A strict-correlation bound on the ground state of three electrons hopping on 5 sites of a triangular lattice

A finite lattice model has three spin-polarized electrons, at most one per site. Along two unit vectors at 60°, the sites are A (2,0), B (2,1), C (1,2), D (2,2), E (0,3):

   A
    B
   C D
  E

The Coulomb pair energy 60/r is rounded to w = 60, 35, 30, 23 at squared distances r² = 1, 3, 4, 7. An attraction −w to D (−90 on the site itself) gives the rounded site energies v = A −30, B −60, C −60, D −90, E −35. With n_i counting the particles on site i, the Hamiltonian is Ĥ = T + Σ v_i n_i + W, where W is the total repulsion and T hops with amplitude −t = −20 along the bonds AB, BC, BD, CD, CE. E₀ is its lowest eigenvalue.

Bounds are rounded outwards (lower ones down, upper ones up). Gaps come from the printed numbers.

The pair energies are
   B  C  D  E
A 60 35 30 23
B    60 60 30
C       60 60
D          35

Upper bounds. Without hopping, the best configuration (list of occupied sites) is ADE, with repulsion 30 + 23 + 35 = 88 and site energy −155, so E₀ ≤ −67. A trial vector from diagonalizing 10 states gives E₀ ≤ −106.280, with ⟨n⟩ = A 0.70, B 0.35, C 0.30, D 0.90, E 0.76 (rounding makes them total 3.01). Gaps are relative to the 39.280 that hopping gains.

Lower bounds. For any potential u, Ĥ = (T + Σ (v_i + u_i) n_i) + (W − Σ u_i n_i). The first part describes free fermions, and is at least the sum of its lowest filled levels, which are rounded down here. The second is classical, and is at least its minimum over the 10 configurations.
1. Take u = 0. The filled levels sum to −115.807 − 63.270 − 56.595 = −235.672. The classical minimum is 88, at ADE. So E₀ ≥ −147.672 (gap 105%).
2. Take u = −v, which leaves bare hopping. The filled levels sum to −46.056 − 12.361 + 0.000 = −58.417. The classical minimum is 88 − 155 = −67, at ADE. So E₀ ≥ −125.417 (gap 49%).
3. Take the mean field of the trial occupations, Σ_{j≠i} w_ij ⟨n_j⟩, rounded and shifted: u = (0, 61, 69, 11, 0). The filled levels sum to −90.656 − 41.949 − 37.985 = −170.590. The classical minimum is 150 − 130 = 20, at BCE. So E₀ ≥ −150.590 (gap 113%).
4. Maximize over u, which is Kohn–Sham theory with the strictly correlated functional, and round: u = (0, 37, 37, 12, 0). The filled levels sum to −95.386 − 47.037 − 42.062 = −184.485. The classical minimum is 113 − 37 = 76, at ABE (tied with ACD, ADE, BCE and BDE). So E₀ ≥ −108.485 (gap 5.6%).

Before u is rounded, mixtures of the free ground states and of the classical minima share one density, A 0.64, B 0.39, C 0.34, D 0.91, E 0.71 (uncertified; rounding makes them total 2.99). The determinant of the filled levels is itself a trial state, with energy at most −105.5. The gap of 2.205 has two sources: the trial vector lies 0.539 above step 4's sum of levels and 1.666 above its classical minimum. Eight of the vector's likeliest configurations are
configuration | repulsion W | Σu | W − Σu above its minimum | probability
ADE | 30 + 23 + 35 = 88 | 12 | 0 | 0.430
BDE | 60 + 30 + 35 = 125 | 49 | 0 | 0.225
ACD | 35 + 30 + 60 = 125 | 49 | 0 | 0.174
BCD | 60 + 60 + 60 = 180 | 86 | 18 | 0.055
ABE | 60 + 23 + 30 = 113 | 37 | 0 | 0.040
ACE | 35 + 23 + 60 = 118 | 37 | 5 | 0.038
BCE | 60 + 30 + 60 = 150 | 74 | 0 | 0.013
ABC | 60 + 35 + 60 = 155 | 74 | 5 | 0.0092

Changing the hopping, with u optimized anew and each gap relative to that hopping's gain:
t | E₀ ≥, with u = 0 | E₀ ≥, best u | E₀ ≤ | gap
1 | −122.1 | −67.2624 | −67.2571 | 2.1%
3 | −122.7 | −69.246 | −69.087 | 7.6%
10 | −129.3 | −83.49 | −82.00 | 9.9%
20 | −147.7 | −108.485 | −106.280 | 5.6%
30 | −171.0 | −135.20 | −132.83 | 3.6%
100 | −364.5 | −334.20 | −331.89 | 0.87%